Stretching zero-point energy of 1,1,1,2,2-pentafluoroethane

Consider the 7 bonds of 1,1,1,2,2-pentafluoroethane (SMILES FC(F)C(F)(F)F), leaving out all other motion: 1 is C–F (1.331 Å, a = 2.12 Å⁻¹); 2 is C–C (1.536 Å, a = 1.82 Å⁻¹); 3 and 4 are C–F (1.347 Å, a = 2.08 Å⁻¹); 5 and 6 are C–F (1.337 Å, a = 2.11 Å⁻¹); 7 is C–H (1.104 Å, a = 1.94 Å⁻¹). With Δrᵢ a bond's extension and aᵢ its Morse parameter, let xᵢ = aᵢΔrᵢ ∈ ℝ, pᵢ = −i∂/∂xᵢ and yᵢ = 1 − exp(−xᵢ). Wilson's kinetic matrix and B3LYP/def2-SVP force constants, rounded and without couplings under 0.4%, give symmetric matrices g and f. In cm⁻¹, H = p·gp + y·fy, with

p·gp = 10.3p₁² + 9.31p₂² + 9.92(p₃² + p₄²) + 10.2(p₅² + p₆²) + 68.2p₇² − 4(p₁p₂ + p₃p₄ + p₅p₆) − 4.1(p₁p₅ + p₁p₆) − 3.5(p₂p₃ + p₂p₄) − 3.6(p₂p₅ + p₂p₆) − 3.4p₂p₇ − 3.8(p₃p₇ + p₄p₇),
y·fy = 37600y₁² + 33500y₂² + 37900(y₃² + y₄²) + 37000(y₅² + y₆²) + 35100y₇² + 3200y₁y₂ + 1000(y₁y₃ + y₁y₄) + 9600(y₁y₅ + y₁y₆ + y₅y₆) + 4000(y₂y₃ + y₂y₄) + 3400(y₂y₅ + y₂y₆) + 590y₂y₇ + 9500y₃y₄ + 880(y₃y₅ + y₄y₆) + 1100(y₃y₆ + y₄y₅) + 2700(y₃y₇ + y₄y₇) + 310(y₅y₇ + y₆y₇).

Bound its lowest eigenvalue E. All claims are about this model, not about experiment.

Bounds, including any figure marked "at least", are rounded outwards (lower ones down, upper ones up); within lower bounds, ε and d·η/2 are rounded up. The percentages below come from the printed numbers.

Uncoupled, each bond would be a Morse oscillator with energy √(gᵢᵢfᵢᵢ) − gᵢᵢ/4, in all 619.743 + 556.139 + 2·610.682 + 2·611.779 + 1530.147 = 5150.951. Since |2gᵢⱼpᵢpⱼ| ≤ ε(gᵢᵢpᵢ² + gⱼⱼpⱼ²) for ε = |gᵢⱼ|/√(gᵢᵢgⱼⱼ), and likewise for f, paying for the cross terms leaves the shares (0.393, −0.009, 0.541, 0.541, 0.417, 0.417, 0.784) of the gᵢᵢ and (0.668, 0.733, 0.738, 0.738, 0.66, 0.66, 0.905) of the fᵢᵢ. With a share that is negative, this way of separating the bonds gives no useful bound.

Completing a square with any vector field F(x) gives p·gp ≥ div F − F·g⁻¹F. Take F = N(y − η) for a matrix N with diagonal d, so that div F = Σdᵢ(1 − yᵢ), and put η = f⁻¹d/2. What remains is a quadratic form, and

E ≥ tr N − d·η/2 whenever f − Nᵀg⁻¹N ⪰ 0.

For N = diag(432.5, 261, 474.8, 474.8, 437.6, 437.6, 1436.1) that matrix has the pivots 14700, 22500, 11700, 11200, 11100, 8440, 0.585, and E ≥ 3954.4 − 19.83. The choice N = √(gf) makes the matrix vanish. Its trace is half the sum of the harmonic frequencies 805.5, 1114.1, 1252.6, 1258.2, 1265.9, 1308.5, 3091.3, which before their rounding is at least 5048.06. It has d = (597.81, 528.37, 597.69, 597.69, 590.64, 590.64, 1545.21) and η = (0.00603, 0.00611, 0.00583, 0.00583, 0.00591, 0.00591, 0.0215), whose unrounded values give d·η/2 ≤ 26.98.

From above, take the product of exp(−bᵢ(1 − mᵢ)xᵢ + bᵢyᵢ), with b = (60.42, 59.99, 61.81, 61.81, 60.23, 60.23, 22.69) and means ⟨y⟩ = m = (0.00627, 0.00651, 0.00599, 0.00599, 0.00614, 0.00614, 0.0215). Its energy is 2563.80 (kinetic) + 2563.48 (variances) + 27.87 (m·fm). Ritz's method multiplies it by polynomials in y. Each distance below is to the best opposite bound, 5021.08 or 5021.58, relative to the anharmonic correction 26.98.

method | bound | distance | time
N diagonal | ≥ 3934.57 | 4030% | 30 ms
N on bonds that meet (31 entries) | ≥ 5011.9 | 36% | 50 ms
N full (49 entries) | ≥ 5021.08 | 1.9% | 20 ms
degree 0 (1 function) | ≤ 5155.2 | 497% | 50 ms
degree 2 (36 functions) | ≤ 5036.5 | 57% | 60 ms
degree 4 (330 functions) | ≤ 5023.4 | 8.6% | 70 ms
degree 6 (1716 functions) | ≤ 5021.80 | 2.7% | 100 ms
degree 8 (6435 functions) | ≤ 5021.58 | 1.9% | 500 ms

So 5021.08 ≤ E ≤ 5021.58 for 1,1,1,2,2-pentafluoroethane, and the uncoupled value is too high by at least 120.

Forcing some entries of N to zero, and maximizing its trace again, shows what the 5 kinds of pair with the largest |NᵢⱼNⱼᵢ| are worth; the loss is the fall in the lower bound. Couplings are relative to the geometric mean of the diagonal, and the correlation of the y's is the Ritz state's.

pairs | bonds | in g | in f | correlation | loss
(1,2) | C–F, C–C | −0.204 | 0.045 | −0.129 | 110
(2,5) (2,6) | C–C, C–F | −0.185 | 0.048 | −0.121 | 140
(2,3) (2,4) | C–C, C–F | −0.182 | 0.056 | −0.121 | 120
(1,5) (1,6) | C–F, C–F | −0.200 | 0.129 | −0.162 | 100
(5,6) | C–F, C–F | −0.196 | 0.130 | −0.160 | 61

For other masses, recalculate the full N, and the Ritz value at degree 8 with b and m adapted to the new g. A deuteron on bond 7 makes g₇₇ = 36.75 and 4613.08 ≤ E ≤ 4613.59.

Gaps and ratios use the printed bounds unless stated. Intermediate decimals and uncertified values are each rounded from full precision. The final lower bound is that of the full N, kept to eight decimals.